A donor in a prolate valley

The masses along x, y and z are 1, 1 and 20. In effective atomic units H = ½p_x² + ½p_y² + 0.025p_z² − 1/r. Enclose E, the second level with L_z = m = 1 and even parity under z → −z, in the 3D continuum.

Bounds are rounded outwards (lower ones down, upper ones up). Gaps and percentages come from the printed numbers.

Lowering every inverse mass to 0.05 leaves a Coulomb level with n = 3, so E ≥ −1/(2·0.05·3²) ≥ −1.1112.

To prove E ≥ ε, show that H − ε has at most one negative eigenvalue. For a share t of the kinetic energy, write H − ε = [t(p² + λ²)/2 − 1/r] + W. The bracket is diagonal in the Sturmians, which are Coulomb functions with the common exponent λ and ⟨1/r⟩ = 1. Its entries are tλn − 1, with n = radial nodes + ℓ + 1, so only the first few are negative. W is a sum of squares ‖Xψ‖². Projecting each Xψ on a few Sturmians can only lower it, and leaves a finite matrix (Bazley–Fox).

Take t = 0.05, λ = 2.9 and ε = −0.2103, so that W = 0.475(p_x² + p_y²) + 0.00005. Drop the last term, which is positive. Let c₁ to c₉ be ψ's coefficients on (nℓ) = 2p, 3p, 4p, 4f, 5p, 5f, 6p, 6f, 6h. The bracket is nonnegative on all others, and on these it gives
  −0.71c₁² − 0.565c₂² − 0.42c₃² − 0.42c₄² − 0.275c₅² − 0.275c₆² − 0.13c₇² − 0.13c₈² − 0.13c₉².
Projected on n ≤ 5, the term in p_x² + p_y² adds
  2.181(c₁ + (9/19)c₂ − (2√10/95)c₃ + 0.3727c₄ − (√5/19)c₅ + (4√30/133)c₆ − (√35/95)c₇ + 0.06989c₈)²
  + 2.610(c₂ + (√10/6)c₃ − (√15/126)c₄ − (√5/9)c₅ + (4√30/63)c₆ − (√35/45)c₇ + (4√15/105)c₈)²
  + 2.755(c₃ − (√6/42)c₄ + (4√2/15)c₅ − (2√3/105)c₆ − (√14/15)c₇ + (4√6/35)c₈)²
  + 2.440(c₄ + (5√2/62)c₆ − (7/62)c₈ + (5√14/31)c₉)²
  + 2.057(c₅ − (√6/28)c₆ + (2√7/7)c₇ − (3√3/28)c₈)²
  + 0.9522(c₆ + (√2/3)c₈ − (√7/15)c₉)²
  + 0.6888(c₇)²
  + 0.6888(c₈)²
  + 0.6888(c₉)².
The sum has the diagonal 1.47, 2.53, 3.07, 2.33, 2.37, 1.10, 1.96, 1.16, 1.48. Eliminating c₉ down to c₁ gives the pivots 1.48, 1.11, 1.70, 0.796, 1.14, 0.654, 0.929, 0.112, −4.04. With only one negative pivot, E ≥ −0.2103.

Now every square is projected on n ≤ N + 1 and ℓ ≤ max ℓ + 1. The upper bound is Rayleigh–Ritz's on n ≤ N, with its own λ, and both are checked in interval arithmetic.
N | max ℓ | functions | λ | t | lower | upper | gap/binding | seconds, given λ
3 | 2 | 2 | 3.5 | 0.048 | −0.30 | −0.068 | 2.1 | 0.05
4 | 3 | 4 | 2.9 | 0.05 | −0.211 | −0.076 | 1.2 | 0.05
6 | 5 | 9 | 2.5 | 0.049 | −0.156 | −0.093 | 0.56 | 0.05
8 | 7 | 16 | 2 | 0.049 | −0.136 | −0.1026 | 0.30 | 0.05
11 | 10 | 30 | 2 | 0.049 | −0.1184 | −0.1076 | 0.097 | 0.06
15 | 11 | 54 | 2 | 0.049 | −0.1140 | −0.1099 | 0.037 | 0.06
21 | 13 | 98 | 2 | 0.049 | −0.11231 | −0.11092 | 0.012 | 0.07
29 | 16 | 168 | 2 | 0.049 | −0.11179 | −0.11131 | 0.0043 | 0.1
41 | 20 | 310 | 2 | 0.049 | −0.111589 | −0.111529 | 5.4e-4 | 0.2
57 | 25 | 572 | 2 | 0.049 | −0.1115636 | −0.1115609 | 2.4e-5 | 0.7
The binding energy obeys 0.1115609 ≤ −E ≤ 0.1115636, and relative gaps use its lower end. The earlier lower bounds fall short of the best upper one by 896% (heaviest mass) and 89% (the worked projection).

At N = 41 and ε = −0.111589, W = 0.4755(p_x² + p_y²) + 0.0005p_z² + 0.013589. Without the term in p_x² + p_y², the bound is −1.2; without p_z², the bound is −0.11211.

Keeping only the lowest angular momenta, at N = 41 and the same λ, with t searched afresh:
max ℓ | its weight in ψ at N = 57 (uncertified) | lower | upper
1 | 0.4812 | none found | −0.068
3 | 0.2025 | none found | −0.083
5 | 0.1669 | none found | −0.095
7 | 0.0888 | −0.131 | −0.1035
9 | 0.0381 | −0.1184 | −0.1078

The best Ritz function's moments (uncertified) are ⟨1/r⟩ ≈ 0.223, ⟨x² + y²⟩ ≈ 30.4, ⟨z²⟩ ≈ 5.50, ⟨p_x² + p_y²⟩ ≈ 0.172 and ⟨p_z²⟩ ≈ 1.01.

Other levels, bounded the same way:
sector | level | lower | upper | level − E ≥ | ≤
m = 0, even in z | 1 | −1.05117 | −1.05114 | −0.93961 | −0.93957
m = 0, odd in z | 1 | −0.51265 | −0.51264 | −0.40109 | −0.40107
m = 1, odd in z | 1 | −0.13551 | −0.13550 | −0.02395 | −0.02393
m = 1, even in z | 1 | −0.18428 | −0.18427 | −0.07272 | −0.07270

Varying the mass along z:
mass along z | binding at least | at most
6 | 0.08274 | 0.08275
14 | 0.10258 | 0.10259
20 | 0.11156 | 0.11157
28 | 0.12005 | 0.12010